Temple's bound by hand for the lowest S level of charges −2, −3, +6 with masses 4, 1, ∞

Particles 1, 2 and 3 have charges −2, −3, +6 and masses 4, 1, ∞, and move in continuous space. With ħ = 1,
H = p₁²/8 + p₂²/2 − 12/r₁ − 18/r₂ + 6/r₁₂,
where r₁ and r₂ are measured from particle 3.
The S sector has L = 0 and even parity. Its continuum starts at E∞ = −288, the 1s energy of the pair (1, 3). Enclose its lowest level E₁ with a single exponential, relative to the binding energy B = E∞ − E₁.

Bounds are rounded outwards (lower ones down, upper ones up). Gaps and the final percentages come from the printed numbers.

The next level. Removing the positive term 6/r₁₂ lowers the first levels to −450 (1s1s), −328.5 (1s2s) and −306 (1s3s). On 1s1s and 1s2s, r₁₂ has the matrix D ≈ [0.09035, −0.02968; −0.02968, 0.3352], and by Cauchy–Schwarz 1/r₁₂ is at least the operator that is D⁻¹ on them and 0 elsewhere (Bazley's projection). Adding 6D⁻¹ to their energies gives [−381.60, 6.06; 6.06, −310.06], with eigenvalues −382.11 and −309.55. 1s3s and the higher states stay put, so, rounding down, E₂ ≥ −309.6. With no level in between, (H − E₁)(H + 309.6) ≥ 0, which is Temple's E₁ ≥ ⟨H⟩ − σ²/(−309.6 − ⟨H⟩) for a state with ⟨H⟩ < −309.6 and variance σ².

An uncorrelated function. Take φ = exp(−48r₁ − 13.5r₂), with θᵢ the angle at particle i:
Hφ/φ = −379.125 − 4.5/r₂ + 6/r₁₂.
Here ⟨1/r₂⟩ = 13.5 and ⟨1/r₁₂⟩ ≈ 12.342, so ⟨H⟩ ≈ −379.125 − 60.750 + 74.052 = −365.823, which rounds up to −365.82. Also ⟨1/r₁₂²⟩ ≈ 276.48, ⟨1/r₂²⟩ = 364.5 and ⟨1/(r₂r₁₂)⟩ = 425736/1681. The covariances of 1/r₂ and 1/r₁₂ are
[182.3, 86.65; 86.65, 124.2].
Weighted by the coefficients in Hφ/φ, the diagonal gives 3692 + 4471 and the cross terms −4679, so σ² ≈ 3480. Subtracting 3480/56.22 gives −427.8 ≤ E₁ ≤ −365.82.

A correlated function. Take φ = exp(−48r₁ − 17.5r₂ + 3.35r₁₂):
Hφ/φ ≈ −448.1391 − 0.5/r₂ + 1.8125/r₁₂ + 40.2 cos θ₁ + 58.625 cos θ₂.
Here ⟨1/r₂⟩ ≈ 14.4614, ⟨1/r₁₂⟩ ≈ 12.5232, ⟨cos θ₁⟩ ≈ 0.330692 and ⟨cos θ₂⟩ ≈ 0.907040, so ⟨H⟩ ≈ −448.1391 − 7.2307 + 22.6983 + 13.2938 + 53.1752 = −366.2025, which rounds up to −366.20. The covariances of 1/r₂, 1/r₁₂, cos θ₁ and cos θ₂ are
[219.428, 90.7644, 1.89093, −1.53665; 90.7644, 120.317, −0.380351, −1.04325; 1.89093, −0.380351, 0.298075, −0.0217344; −1.53665, −1.04325, −0.0217344, 0.0412411].
Weighted by the coefficients in Hφ/φ, the diagonal gives 54.86 + 395.26 + 481.70 + 141.74 and the cross terms −530.02, so σ² ≈ 543.5. Subtracting 543.5/56.6 gives −375.81 ≤ E₁ ≤ −366.20.

For scale, a separate calculation with 126 Hylleraas terms gives −367.3024 ≤ E₁ ≤ −367.2973, whose upper end gives B ≈ 79.3. These are several choices of exp(−αr₁ − βr₂ + γr₁₂), some tuned on a coarse grid:
choice | α, β, γ | E₁ ≤ | σ² | E₁ ≥ | gap/B
hydrogenic | 48, 18, 0 | −355.87 | 6890 | −505 | 1.9
tuned for ⟨H⟩ at γ = 0 | 47, 13.5, 0 | −365.91 | 3569 | −429.3 | 0.80
tuned for Temple at γ = 0 | 48, 13.5, 0 | −365.82 | 3480 | −427.8 | 0.78
tuned for ⟨H⟩ | 47.5, 15, 1.85 | −366.87 | 1252 | −388.8 | 0.28
tuned for Temple | 48, 17.5, 3.35 | −366.20 | 543.5 | −375.81 | 0.12
exact cusps | 48, 18, 4.8 | −365.529 | 1058.4 | −384.46 | 0.24

One more term, ψ = (1 + t f) exp(−48r₁ − 17.5r₂ + 3.35r₁₂), with t chosen for the lower bound:
f | t | E₁ ≤ | σ² | E₁ ≥ | gap/B
r₁₂² | −3.4 | −365.36 | 501.4 | −374.36 | 0.11
r₁r₂ cos θ₃ | 15 | −366.64 | 281 | −371.57 | 0.062
(r₁ − r₂)² | 1.3 | −366.395 | 519 | −375.54 | 0.12
r₂² | 6.2 | −366.577 | 481.1 | −375.03 | 0.11
The table leaves out f = r₁₂, r₁r₂, r₁, r₂ and (r₁₂ − r₂), each of which removes under 3% of the lower bound's error. For f = r₁r₂ cos θ₃, in Lehmann's form, E₁ ≥ −309.6 + ‖(H + 309.6)ψ‖²/⟨ψ|H + 309.6|ψ⟩ ≈ −309.6 − (3747 − 29.30t + 0.8964t²)/(56.60 + 0.03434t − 0.002137t²), which at t = 15 is at least −371.57.

Measured from −367.2973, that function's upper bound is 0.83% of B higher and its lower bound 5.4% lower, against 104% without repulsion. Bazley's small matrix itself gives E₁ ≥ −382.2, which is 19% lower.